Choosing moments to bound the energy of a seven-site cluster with eight bonds in the extended Hubbard model

The seven sites have one orbital each, and the eight bonds are 1–2–3–4, 6–7, 1–5, 1–6, 1–7 and 3–5. The Hamiltonian is H = −t Σ hᵢⱼ + U Σ nᵢ↑nᵢ↓ + V Σ (nᵢ − 1)(nⱼ − 1), where hᵢⱼ = Σσ (c†ᵢσ cⱼσ + h.c.) hops along a bond. Here t = 1, U = 4 and V = 1.5 on the bonds, so energies are in units of t.

E₀ is the lowest energy of this finite lattice model with six electrons. Which of 10 families of constraints raise a lower bound on it most cheaply?

Bounds are rounded outwards (lower ones down, upper ones up). Unless stated otherwise, gaps and percentages come from the printed numbers.

The one-electron levels are −2.541, −1.512, −0.228, 0, 1 (twice) and 2.281, so six free electrons close a shell below a gap of 0.228, at a total of −8.56. With the interaction, the best determinant found, with Sᶻ = 1, gives E₀ ≤ −5.874, and a Lanczos vector of spin 1 over 1225 determinants gives E₀ ≤ −6.304. Their difference, 0.430, serves as the correlation energy.

A ground state makes the matrix ⟨A†B⟩ positive semidefinite for A, B in any list of operators, and has ⟨A†(Σnᵢ − 6)⟩ = 0, so the least ⟨H⟩ under these conditions is a lower bound. The first list has 1, cᵢσ, nᵢ, nᵢ↑nᵢ↓, cᵢ↑cᵢ↓, the spins Sᵢ and their adjoints. Averaging over spin rotations and the four permutations of the sites that preserve H leaves 92 unknown moments, and the bound is −9.139. No state has the optimal moments found. They make site 4 empty, single and double with probabilities p₀ = 0.003, p₁ = 0.997 and p₂ = 0.000, for which Cauchy–Schwarz limits |⟨h₃₄⟩| to √(8p₁)(√p₀ + √p₂) = 0.15, yet they have 1.41.

At site 3 the equations of motion are
  [c₃↑, H] = −c₂↑ − c₄↑ − c₅↑ + 4n₃↓c₃↑ + φc₃↑,
  [n₃↓c₃↑, H] = 4n₃↓c₃↑ + φn₃↓c₃↑ − (n₃↓c₂↑ − S⁻₃c₂↓ + c†₂↓c₃↑c₃↓) − (n₃↓c₄↑ − S⁻₃c₄↓ + c†₄↓c₃↑c₃↓) − (n₃↓c₅↑ − S⁻₃c₅↓ + c†₅↓c₃↑c₃↓),
where φ = 1.5(n₂ − 1) + 1.5(n₄ − 1) + 1.5(n₅ − 1) is the potential of the other sites.
They suggest some of these 10 candidates, each taken together with adjoints, spin-rotated images and i ↔ j:
- Hubbard operators: nᵢ↓cᵢ↑ on the 7 sites
- bond hops: c†ᵢσ cⱼσ′ on the 8 bonds
- spin-dressed electrons: Sᶻᵢcⱼ↑ + S⁻ᵢcⱼ↓ on the 8 bonds
- charge-dressed electrons: nᵢcⱼ↑ on the 8 bonds
- spin-3/2 operators: S⁺ᵢcⱼ↓ on the 8 bonds
- spin twists: Sᵢ×Sⱼ on the 8 bonds
- distant spin dressings: Sᶻᵢcₖ↑ + S⁻ᵢcₖ↓ on the 8 pairs i, k two bonds apart
- distant pair dressings: c†ₖ↓cᵢ↑cᵢ↓ on the 8 pairs i, k two bonds apart
- three-site operators: the spin-½ parts of c†cc, one factor per site, on the 11 connected triples
- four-site density matrices: ρ ⪰ 0 on the 12 connected sets of four

Each round tries every candidate left. The table gives the share of the remaining gap that it closes, and in brackets the moments that it adds. Of those that close at least 2% and a third of the round's largest share, the best per added moment is kept. A row ends when its family is kept, and too large means over 3500 moments. We stop after six rounds. Figures for sets whose bounds aren't printed use unrounded values.

candidate | round 1 | round 2 | round 3 | round 4 | round 5 | round 6
Hubbard operators | 33% (34)
bond hops | 59% (104) | 45% (95) | 6% (78) | 5% (63) | 1% (19) | 0.5% (15)
spin-dressed electrons | 0% (91) | 21% (108) | 38% (152)
charge-dressed electrons | 30% (90) | 59% (107)
spin-3/2 operators | 0% (72) | 0% (62) | 0% (55) | 4% (20) | 0% (15) | 0% (8)
spin twists | 0% (11) | 0% (11) | 0% (11) | 0% (11) | 0% (11) | 0% (11)
distant spin dressings | 0% (74) | 14% (85) | 26% (147) | 22% (168) | 30% (229)
distant pair dressings | 2% (67) | 15% (88) | 8% (150) | 6% (185) | 20% (241) | 26% (208)
three-site operators | 0% (437) | 4% (539) | 35% (657) | 67% (673)
four-site density matrices | 86% (3279) | 85% (3248) | 81% (3161) | 78% (3045) | too large | too large

round | added | moments | largest block | seconds for the kept set | E₀ ≥ | gap/correlation energy
1 | Hubbard operators | 126 | 10 | 0.05 | −8.194 | 440%
2 | charge-dressed electrons | 233 | 19 | 0.09 | −7.081 | 181%
3 | spin-dressed electrons | 385 | 28 | 0.2 | −6.786 | 112%
4 | three-site operators | 1058 | 55 | 1.7 | −6.465 | 37%
5 | distant spin dressings | 1287 | 62 | 2.9 | −6.416 | 26%
6 | distant pair dressings | 1495 | 69 | 3.5 | −6.387 | 19%

The spin-dressed electrons work together with the Hubbard operators: they raise the bound by under 0.001 in round 1, but by 0.397 in round 2. Once the charge-dressed electrons are in, the gain from bond hops falls from 0.854 to 0.048. Leaving one family out of the final set multiplies its gap by 6.5 (Hubbard operators), 11 (charge-dressed electrons), 3.7 (spin-dressed electrons), 4.2 (three-site operators), 1.55 (distant spin dressings) and 1.35 (distant pair dressings).

Here are some uncertified moments of the optima found, beside the symmetry-averaged trial state's. Spin correlations are left out where the energy needn't fix them yet.

moment | round 1 | round 2 | round 6 | trial state
⟨n₁⟩ | 0.913 | 0.871 | 0.869 | 0.788
⟨n₂⟩ | 0.849 | 0.884 | 0.880 | 0.962
⟨n₃⟩ | 0.926 | 0.896 | 0.950 | 0.903
⟨n₄⟩ | 0.859 | 0.877 | 0.869 | 0.883
⟨n₆⟩ | 0.802 | 0.794 | 0.776 | 0.752
⟨n₁↑n₁↓⟩ | 0.189 | 0.160 | 0.158 | 0.126
⟨n₂↑n₂↓⟩ | 0.042 | 0.042 | 0.069 | 0.090
⟨n₃↑n₃↓⟩ | 0.221 | 0.157 | 0.162 | 0.142
⟨n₄↑n₄↓⟩ | 0.015 | 0.033 | 0.046 | 0.047
⟨n₆↑n₆↓⟩ | 0.072 | 0.077 | 0.078 | 0.078
⟨h₁₂⟩ | 0.869 | 0.808 | 0.775 | 0.723
⟨h₁₆⟩ | 0.957 | 0.915 | 0.919 | 1.004
⟨h₂₃⟩ | 0.942 | 0.897 | 0.822 | 0.867
⟨h₃₄⟩ | 1.256 | 1.218 | 1.206 | 1.167
⟨h₆₇⟩ | 1.344 | 1.416 | 1.411 | 1.403
⟨S₁·S₂⟩ | – | – | −0.084 | −0.063
⟨S₁·S₆⟩ | – | – | −0.097 | −0.115
⟨S₂·S₃⟩ | – | – | −0.140 | −0.161
⟨S₃·S₄⟩ | – | – | −0.291 | −0.273

The mean occupations per one-electron orbital, each rounded on its own, are:

level | round 1 | round 2 | round 6 | trial state
−2.541 | 1.990 | 1.961 | 1.923 | 1.934
−1.512 | 1.952 | 1.901 | 1.867 | 1.888
−0.228 | 1.218 | 1.128 | 1.145 | 1.000
0.000 | 0.696 | 0.785 | 0.817 | 1.000
1.000 | 0.070 | 0.106 | 0.096 | 0.064
2.281 | 0.005 | 0.011 | 0.057 | 0.049

With the multipliers checked in interval arithmetic, the families kept give −6.387 ≤ E₀ ≤ −6.304. For other values of V, here is the bracket with the first list and Hubbard operators, and the share of it that one more family closes. Families that would need 1800 moments or more in the original model are left out.

V | 0 | 0.5 | 1 | 2 | 4
E₀ ≤ | −5.434 | −5.674 | −5.959 | −6.990 | −15.081
E₀ ≥ | −6.208 | −6.767 | −7.414 | −9.225 | −16.514
bond hops | 5% | 28% | 39% | 55% | 79%
spin-dressed electrons | 63% | 43% | 30% | 16% | 20%
charge-dressed electrons | 19% | 41% | 53% | 67% | 86%
spin-3/2 operators | 0% | 0% | 0% | 0% | 0%
spin twists | 0% | 0% | 0% | 0% | 0%
distant spin dressings | 46% | 31% | 22% | 6% | 2%
distant pair dressings | 11% | 18% | 17% | 10% | 18%
three-site operators | 13% | 9% | 6% | 3% | 18%